Cutting a C₂₂H₁₆ hydrocarbon with four hexagons into fragments: lower bounds in the Hubbard model

The molecule is C₂₂H₁₆, with the SMILES C=Cc1ccc2c(ccc3cccc(-c4ccccc4)c32)c1. Its 22 carbons, numbered in that order, have one π orbital each, and the 25 bonds are 1–2–…–20, 3–22, 6–21, 7–22, 10–21, 14–21 and 15–20. The Hamiltonian is H = −t Σ hᵢⱼ + U Σ nᵢ↑nᵢ↓, where hᵢⱼ = Σσ (c†ᵢσ cⱼσ + h.c.) hops along a bond. Here t = 1 and U = 3, so energies are in units of t.

We bound E₀, the lowest energy of this finite lattice model with 22 π electrons, using interacting pieces of at most six atoms.

Bounds are rounded outwards (lower ones down, upper ones up), unless marked “about”. Gaps and percentages come from the printed numbers.

From above, the best determinant found, which breaks spin symmetry with |n↑ − n↓| up to 0.77, gives −14.589 and a matrix-product state of bond dimension 300 gives E₀ ≤ −17.106, with a hopping energy of −26.9. For a lower bound, put xᵢ = nᵢ − 1 and qᵢ = xᵢ²/2. Since Σxᵢ = 0, the on-site terms equal 3Σqᵢ. If H is cut into pieces, E₀ is at least the sum of their lowest eigenvalues, each taken over all electron numbers N and spins S (Anderson's bound).

Start with the bonds. Each term is shared equally among those of the 25 pieces that contain it. Like pieces share a row.

piece | how many | N, S | energy ≥
−h₁₂ + 3q₁ + (3/2)q₂ | 1 | 2, 0 | −1.16970
−h₂₃ + (3/2)q₂ + q₃ | 11 | 2, 0 | −1.47039
−h₄₅ + (3/2)(q₄ + q₅) | 8 | 2, 0 | −1.38601
−h₆₇ + q₆ + q₇ | 5 | 2, 0 | −1.56156

So E₀ ≥ −1.16970 − 11×1.47039 − 8×1.38601 − 5×1.56156 = −36.23987. The pieces' ground states disagree: ⟨q₂⟩ is 0.127 in {1, 2} but 0.175 in {2, 3} (the symmetry-averaged trial state has 0.127). Moving a little of a term to the piece where it contributes the higher energy raises the sum.

The next table tunes the shares, then adds a free-electron piece that spans the whole graph (its minimum is −Σ|one-electron levels|), and then lets overlapping pieces trade terms Sᵢ·Sⱼ, xᵢxⱼ and longer hops that cancel in the sum. A piece that lies inside a larger one is dropped. A linking piece is a bond that those rings miss, with its neighbours if that makes at most six.

pieces | how many | atoms in each | equal | tuned | free piece | trades | gap/hopping energy | seconds
bonds | 25 | 2 | −36.24 | −36.16 | −26.05 | −26.05 | 33% | 5.7
stars (an atom and its neighbours) | 21 | 3–4 | −22.20 | −19.96 | −19.96 | −19.84 | 10% | 8.0
connected triples | 35 | 3 | −24.43 | −22.58 | −21.49 | −21.44 | 16% | 16
hexagons with linking pieces | 6 | 5–6 | −20.53 | −19.82 | −19.42 | −19.17 | 7.7% | 23
connected sets of four | 57 | 4 | −24.40 | −19.60 | −19.60 | −18.91 | 6.7% | 68
bonds with all their neighbours | 24 | 4–6 | −22.07 | −19.27 | −19.27 | −18.36 | 4.7% | 79

For the bonds with all their neighbours, the three steps remove 56%, 0% and 18% of the equal shares' gap. The connected sets of four end above the hexagons with linking pieces, although the latter have up to six atoms. Without the free piece, the tuned bonds do worse than simply dropping U, which gives about −30.27.

Here is a whole certificate on the hexagons with linking pieces, with the shares from the column “free piece” rounded. A piece's slack is its mean in the trial state less its bound.

piece | copies | N, S | energy ≥ | slack
−(h₁₂ + h₂₃) − 0.4(h₃₄ + h₃,₂₂) + 3(q₁ + q₂) + 2.4q₃ + 0.1(q₄ + q₂₂) | 1 | 5, 1/2 | −2.096 | 0.122
−0.6h₃₄ − 0.5h₃,₂₂ − h₄₅ − 0.7(h₅₆ + h₇,₂₂) − 0.3h₆₇ + 0.6q₃ + 2.9(q₄ + q₂₂) + 3q₅ + 2.1q₆ + 1.6q₇ | 1 | 6, 0 | −2.681 | 0.452
−0.2h₆₇ − 0.4(h₆,₂₁ + h₁₀,₂₁) − 0.7(h₇₈ + h₉,₁₀) − h₈₉ + 0.9q₆ + 1.4q₇ + 3(q₈ + q₉) + 1.7q₁₀ + 1.9q₂₁ | 1 | 6, 0 | −2.348 | 0.621
−0.7h₁₀,₁₁ − 0.1h₁₀,₂₁ − (h₁₁,₁₂ + h₁₂,₁₃) − 0.4h₁₃,₁₄ + 1.3q₁₀ + 3(q₁₁ + q₁₂) + 3.1q₁₃ − 0.1q₁₄ | 1 | 6, 0 | −2.307 | 0.198
−0.5(h₁₃,₁₄ + h₁₅,₁₆ + h₁₅,₂₀) − 0.9h₁₄,₁₅ − 0.6h₁₄,₂₁ − 0.1q₁₃ + 3.1q₁₄ + 2.8q₁₅ + 0.1(q₁₆ + q₂₀) + 1.1q₂₁ | 1 | 6, 0 | −2.102 | 0.357
−0.5(h₁₅,₁₆ + h₁₅,₂₀) − (h₁₆,₁₇ + h₁₇,₁₈ + h₁₈,₁₉ + h₁₉,₂₀) + 0.2q₁₅ + 2.9(q₁₆ + q₂₀) + 3(q₁₇ + q₁₈ + q₁₉) | 1 | 6, 0 | −3.730 | 0.102
−0.1(h₃,₂₂ + h₁₃,₁₄ + h₁₄,₁₅) − 0.3(h₅₆ + h₇₈ + h₇,₂₂ + h₉,₁₀ + h₁₀,₁₁) − 0.5(h₆₇ + h₁₀,₂₁) − 0.6h₆,₂₁ − 0.4h₁₄,₂₁ | 1 | free | −4.276 | 0.581

So E₀ ≥ −2.096 − 2.681 − 2.348 − 2.307 − 2.102 − 3.730 − 4.276 = −19.540. The slacks add up to 2.433, which is this certificate's gap up to rounding, and 26% of that lies in the piece on {6, 7, 8, 9, 10, 21}. The best entry in the table of all the cuts gives −18.36 ≤ E₀ ≤ −17.106.